Four protons and five neutrons in the 0h11/2 shell with an attraction in J = 1 pairs alone: bounds on the lowest I = 9/2, T = 1/2 level

Four protons and five neutrons occupy one j = 11/2 orbit, a finite basis of 24 states. In MeV,
H = −n₁,
where n_J counts the pairs of angular momentum J = 0, …, 11 (isospin 1 for even J, 0 for odd). The lowest level thus has as many J = 1 pairs as its quantum numbers permit. Bound E, the lowest of the 428 levels with total spin I = 9/2 and isospin T = 1/2.

After allowing for any numerical error, bounds are rounded outwards (lower ones down, upper ones up), and the certificate's collected terms down. Gaps and percentages come from the printed numbers.

⟨H⟩ depends only on the mean n_J ≥ 0, so minimizing it under any conditions that every state obeys bounds E from below. There are 9·8/2 = 36 pairs, so E ≥ 36·(−1) = −36. Written as a sum over pairs, T² fixes Y = n₀ + n₂ + n₄ + n₆ + n₈ + n₁₀ at T(T + 1)/2 + 3·9·7/8 = 24. Likewise I² fixes X = 2 n₁ + 6 n₂ + 12 n₃ + 20 n₄ + 30 n₅ + 42 n₆ + 56 n₇ + 72 n₈ + 90 n₉ + 110 n₁₀ + 132 n₁₁ at I(I + 1) + 9·7·j(j + 1) = 99/4 + 9009/4 = 2277. These sum rules give −12.00, at n₁ = 12, n₈ = 387/38 and n₁₀ = 525/38.

The square of the rank-k multipole operator (k = 2, …, 11) can't be negative. Recoupled into pairs, it is G_k = 9 + 2 Σ R_k(J) n_J ≥ 0, with R_k(J) = −12(−1)^J{11/2 11/2 J; 11/2 11/2 k} (a 6j symbol). The isovector one (k ≥ 1) is G′_k = 27 + 2 (Σ_(J even) − 3 Σ_(J odd)) R_k(J) n_J ≥ 0. The SO(5) quasi-spin Casimir gives n₀ = [(9 − v)(21 − v)/4 + t(t + 1) − 3/4]/12 at seniority v and reduced isospin t. State counting allows (v, t) = (3, 3/2), (3, 1/2), (5, 5/2), (5, 3/2) and (5, 1/2), with n₀ = 5/2, 9/4, 2, 19/12 and 4/3, and three more, down to 0, so n₀ ≤ 5/2.

Of these 22 inequalities the minimum violates eight. Each step imposes the violated one that raises the bound most. Only the closest runners-up are named, and bounds come from the unrounded minima.
1. G′₁₁ = 27 − (1352078 n₀ + 3432198 n₁ + 817190 n₂ + 1470942 n₃ + 245157 n₄ + 302841 n₅ + 33649 n₆ + 26565 n₇ + 1771 n₈ + 759 n₉ + 23 n₁₀ + 3 n₁₁)/676039 is −34.0 there. Imposing G′₁₁ ≥ 0 gives E ≥ −5.29, at n₁ ≈ 5.29, n₇ ≈ 1.93, n₈ = 24 and n₉ ≈ 4.78. In its place, G₃ (which was −24) would give −8.28, G′₂ (which was −51) would give −8.45 and G′₄ (which was −30) would give −8.74.
2. G′₂ = 27 + (10010 n₀ − 27510 n₁ + 7562 n₂ − 15990 n₃ + 2690 n₄ + 210 n₅ − 2590 n₆ + 13314 n₇ − 5110 n₈ + 12090 n₉ − 550 n₁₀ − 18150 n₁₁)/5005 is −9.90 there. Imposing G′₂ ≥ 0 gives E ≥ −5.23, at n₁ ≈ 5.22, n₆ ≈ 3.58, n₇ ≈ 6.78, n₈ ≈ 13.41 and n₁₀ ≈ 7.01. In its place, G₂ (which was −11) would give −5.24, G₇ (which was −9.2) would give −5.26 and G₃ (which was −4.8) would give −5.28.
3. G₂ = 9 + (10010 n₀ + 9170 n₁ + 7562 n₂ + 5330 n₃ + 2690 n₄ − 70 n₅ − 2590 n₆ − 4438 n₇ − 5110 n₈ − 4030 n₉ − 550 n₁₀ + 6050 n₁₁)/5005 is −3.8 there. Imposing G₂ ≥ 0 gives E ≥ −5.21, at n₁ ≈ 5.21, n₆ ≈ 10.60, n₈ ≈ 7.18, n₉ ≈ 6.58, n₁₀ ≈ 6.22 and n₁₁ ≈ 0.211. In its place, G₅ (which was −3.6) would give −5.23.
4. G₅ = 9 − (14586 n₀ + 8466 n₁ − 102 n₂ − 5950 n₃ − 5695 n₄ − 307 n₅ + 4953 n₆ + 4269 n₇ − 2445 n₈ − 5625 n₉ + 4851 n₁₀ − 1089 n₁₁)/7293 is −0.87 there. Imposing G₅ ≥ 0 gives E ≥ −5.20, at n₁ ≈ 5.20, n₄ ≈ 0.270, n₆ ≈ 10.01, n₈ ≈ 7.63, n₉ ≈ 6.58, n₁₀ ≈ 6.08 and n₁₁ ≈ 0.229. In its place, G₃ (which was −1.1) would give −5.21.
5. G₃ = 9 − (6006 n₀ + 4998 n₁ + 3198 n₂ + 1006 n₃ − 1058 n₄ − 2450 n₅ − 2730 n₆ − 1722 n₇ + 294 n₈ + 2358 n₉ + 2574 n₁₀ − 2178 n₁₁)/3003 is −1.4 there. Imposing G₃ ≥ 0 gives E ≥ −4.99, at n₁ ≈ 4.988, n₄ ≈ 0.2817, n₆ ≈ 10.570, n₈ ≈ 7.394, n₉ ≈ 6.512, n₁₀ ≈ 5.754 and n₁₁ ≈ 0.5002. In its place, G₁₀ (which was −0.37) would give −5.18.
6. G₁₀ = 9 + (58786 n₀ − 31654 n₁ − 3230 n₂ + 25194 n₃ − 28101 n₄ + 19551 n₅ − 9709 n₆ + 3535 n₇ − 931 n₈ + 169 n₉ − 19 n₁₀ + n₁₁)/29393 is −0.333 there. Imposing G₁₀ ≥ 0 gains nothing, but moves the minimum to n₁ ≈ 4.988, n₄ ≈ 0.7748, n₆ ≈ 8.517, n₇ ≈ 1.456, n₈ ≈ 8.663, n₉ ≈ 4.997, n₁₀ ≈ 6.045 and n₁₁ ≈ 0.5591.
7. G′₄ = 27 + (6006 n₀ − 12978 n₁ + 1614 n₂ + 3174 n₃ − 2593 n₄ + 7035 n₅ − 525 n₆ − 4977 n₇ + 2373 n₈ − 999 n₉ − 2871 n₁₀ − 3267 n₁₁)/3003 is −0.33 there. Imposing G′₄ ≥ 0 gives E ≥ −4.99, at n₁ ≈ 4.98, n₄ ≈ 0.700, n₅ ≈ 0.0413, n₆ ≈ 8.78, n₇ ≈ 1.24, n₈ ≈ 8.49, n₉ ≈ 5.19, n₁₀ ≈ 6.03 and n₁₁ ≈ 0.543.
Now all 22 hold, and G′₁₁ is no longer tight. For a certificate, subtract the conditions with rounded multipliers, collect terms, and give all 36 pairs the lowest coefficient:
H ≥ H − 0.05873 G′₂ − 0.04188 G₂ − 0.06296 G₅ − 0.137 G₃ − 0.07529 G₁₀ − 0.01905 G′₄ − 0.1759 (Y − 24) − 0.002797 (X − 2277)
≥ 5.6361 − 0.1659 n₀ − 0.2951 n₁ − 0.2017 n₂ + 0.0193 n₃ − 0.2950 n₄ − 0.2950 n₅ − 0.2949 n₆ − 0.2950 n₇ − 0.2950 n₈ − 0.2950 n₉ − 0.2950 n₁₀ − 0.2949 n₁₁
≥ 5.6361 − 36·0.2951 ≥ −4.99.
Leaving out one group at a time, the linear program falls to −6.57 without the G′_k, to −5.19 without the odd-rank G_k and by just 0.006 (before rounding) without the even-rank G_k, and can spare seniority.

Trial states in this sector bound E from above. One of greatest G₂, with n_J ≈ 1.18, 1.05, 4.21, 1.56, 5.04, 1.61, 3.68, 0.71, 1.94, 1.40, 7.94, 5.67, gives E ≤ −1.04. The best I = 9/2, T = 1/2 vector in 15,800 determinants (1 s), with n_J ≈ 0.40, 2.80, 1.79, 0.82, 3.30, 1.36, 4.87, 1.90, 6.50, 2.34, 7.15, 2.79, gives E ≤ −2.79. The best vector's excess of 2.20 MeV over −4.99 comes from the certificate's terms (multiplier times value in the unrounded state), led by 0.04188·10.1 for G₂ (19%), 0.137·2.59 for G₃ (16%), 0.05873·4.95 for G′₂ (13%), 0.07529·3.46 for G₁₀ (12%) and 0.3144·0.819 for n₃ (12%).

For O of the form a†a†a† (T1) or a†a†a (T2), the three-body terms of O†O + OO† ≥ 0 cancel, which leaves 61 matrix conditions on the n_J, of size ≤ 12. Step 7 violates 33, above all T2 at rank 13/2 and isospin 1/2. That one implies 40 n₀ − 16 n₁ + 43 n₂ + 95 n₃ + 25 n₄ + 18 n₅ − 6 n₆ − 14 n₇ − 12 n₈ − 6 n₉ + n₁₀ + 37 n₁₁ ≥ 0, where step 7 has −238, and this cut alone gives −4.61. With all 61, a minimum (uncertified) has n_J ≈ 0.00, 3.59, 0.72, 1.09, 2.40, 1.13, 5.33, 2.07, 7.93, 2.91, 7.62, 1.21.
conditions | E ≥ | gap | time
sum rules | −12.00 | 395% | <1 ms
linear program | −4.99 | 94% | 4 ms
+ T1 | −4.75 | 84% | 30 ms
+ T2 | −3.60 | 35% | 90 ms
Gaps to the upper bound are shares of the 2.33 MeV of binding below −0.46, the mean energy of all T = 1/2 states. So −3.60 ≤ E ≤ −2.79 MeV, with the lower bound from the T2 row, whose own certificate isn't printed.

For 9 nucleons and I = 9/2, each isospin has its own value of Y, and so its own two lower bounds and upper bound:
T | levels | linear program | + T1, T2 | E ≤
1/2 | 428 | −4.99 | −3.60 | −2.79
3/2 | 382 | −4.72 | −3.30 | −2.42
5/2 | 140 | −4.19 | −2.78 | −1.64
7/2 | 23 | −3.33 | −2.04 | −0.83
9/2 | 2 | 0.00 | 0.00 | 0.01
The best trial state has T = 1/2, but these figures don't exclude T = 3/2 as the lowest.